An angle-dependent inverse-square term in three dimensions

(a) In polar coordinates in three dimensions, let K = −∇² + 16r² + V(θ)/r² with V = 3 + 4 cos θ (ħ²/2m = 1). Decide whether K is bounded below, and if so enclose its lowest energy E₀.
(b) As in (a), with V = 5 + 6 cos θ.

Bounds are rounded outwards (lower ones down, upper ones up). Gaps and percentages come from the rounded numbers as printed.

(a) Let Λ be the lowest level of the angular operator H = L² + V. The radial problem has Λ/r², so by Hardy's inequality K is bounded below if Λ > −1/4, and not if Λ < −1/4. The ground state of H has no node, so work among functions of θ alone. The angular Laplacian is Δψ = ψ″ + ψ′ cot θ, with weight sin θ. With c = cos θ ∈ [−1, 1], V = 4c + 3.

For real W(θ), integrating ‖ψ′ + Wψ‖² by parts gives H = A†A + U, with A = d/dθ + W and U = V + div W − W², where div W = W′ + W cot θ. As A†A ≥ 0, Λ ≥ inf U, and a number lies under U if the difference can be written with no negative term. With W = (bc + a) sin θ, U = b²c⁴ + 2abc³ + (a² − b² + 3b)c² + (−2ab + 2a + 4)c − a² − b + 3, and inf U is largest near a = −1.38 and b = −0.250. For W = (−7c/30 − 41/30) sin θ,
  div W = −7c²/10 − 41c/15 + 7/30 and W² = −49c⁴/900 − 287c³/450 − 136c²/75 + 287c/450 + 1681/900
  U = 49c⁴/900 + 287c³/450 + 167c²/150 + 283c/450 + 1229/900
  U − 1199/960 = (c + 5/12)²[(c + 1)(49c/900 + 581/1080) + 1771/43200] + (1/32)(c + 7/10)² + (533/691200 − 17c/97200) ≥ 0
so Λ ≥ 1199/960 > 1.248.

Take ψ = 1 − 7c/4 + c², so that ψ′ = (7/4 − 2c) sin θ. Averaging over the normalized measure, ⟨cⁿ⁺²⟩/⟨cⁿ⟩ = (n + 1)/(n + 3) and odd moments vanish, so ⟨c²⟩ = 1/3 and ⟨c⁴⟩ = 1/5. Then
  norm = ⟨c⁴ − 7c³/2 + 81c²/16 − 7c/2 + 1⟩ = 1/5 + 27/16 + 1 = 231/80
  kinetic = ⟨−4c⁴ + 7c³ + 15c²/16 − 7c + 49/16⟩ = −4/5 + 5/16 + 49/16 = 103/40
  potential = ⟨4c⁵ − 11c⁴ + 39c³/4 + 19c²/16 − 13c/2 + 3⟩ = −11/5 + 19/48 + 3 = 287/240
and Λ ≤ (103/40 + 287/240)/(231/80) = 905/693 < 1.306.

So K is bounded below. Its Friedrichs extension has E₀ = 8(1 + √(Λ + 1/4)), which increases with Λ: E₀ ≥ 8(1 + √(1439/960)) = 8 + √21585/15 > 17.794 and E₀ ≤ 8(1 + √(4313/2772)) = 8 + 4√332101/231 < 17.979.

So 17.794 ≤ E₀ ≤ 17.979, a gap of 1.0% of E₀ itself. Numerically (uncertified) E₀ ≈ 17.9443. On the same scale the lower bound misses it by 0.84%, and the upper by 0.19%.

(b) With c = cos θ ∈ [−1, 1], V = 6c + 5.

With W = (bc + a) sin θ, U = b²c⁴ + 2abc³ + (a² − b² + 3b)c² + (−2ab + 2a + 6)c − a² − b + 5, and inf U is largest near a = −1.79 and b = −0.336. For W = (−7c/20 − 9/5) sin θ,
  div W = −21c²/20 − 18c/5 + 7/20 and W² = −49c⁴/400 − 63c³/50 − 1247c²/400 + 63c/50 + 81/25
  U = 49c⁴/400 + 63c³/50 + 827c²/400 + 57c/50 + 211/100
  U − 19/10 = (c + 1)[(c + 1/2)²(49c/400 + 22387/28800) + (1369/5760)(c + 19/74)²] ≥ 0
so Λ ≥ 19/10 = 1.9.

Take ψ = 1 − 5c/2 + 2c², so that ψ′ = (5/2 − 4c) sin θ. Averaging over the normalized measure, ⟨cⁿ⁺²⟩/⟨cⁿ⟩ = (n + 1)/(n + 3) and odd moments vanish, so ⟨c²⟩ = 1/3 and ⟨c⁴⟩ = 1/5. Then
  norm = ⟨4c⁴ − 10c³ + 41c²/4 − 5c + 1⟩ = 4/5 + 41/12 + 1 = 313/60
  kinetic = ⟨−16c⁴ + 20c³ + 39c²/4 − 20c + 25/4⟩ = −16/5 + 13/4 + 25/4 = 63/10
  potential = ⟨24c⁵ − 40c⁴ + 23c³/2 + 85c²/4 − 19c + 5⟩ = −8 + 85/12 + 5 = 49/12
and Λ ≤ (63/10 + 49/12)/(313/60) = 623/313 < 1.991.

So K is bounded below. Its Friedrichs extension has E₀ = 8(1 + √(Λ + 1/4)), which increases with Λ: E₀ ≥ 8(1 + √(43/20)) = 8 + 4√215/5 > 19.730 and E₀ ≤ 8(1 + √(2805/1252)) = 8 + 4√877965/313 < 19.975.

So 19.730 ≤ E₀ ≤ 19.975, a gap of 1.2% of E₀ itself. Numerically (uncertified) E₀ ≈ 19.8383. On the same scale the lower bound misses it by 0.55%, and the upper by 0.69%.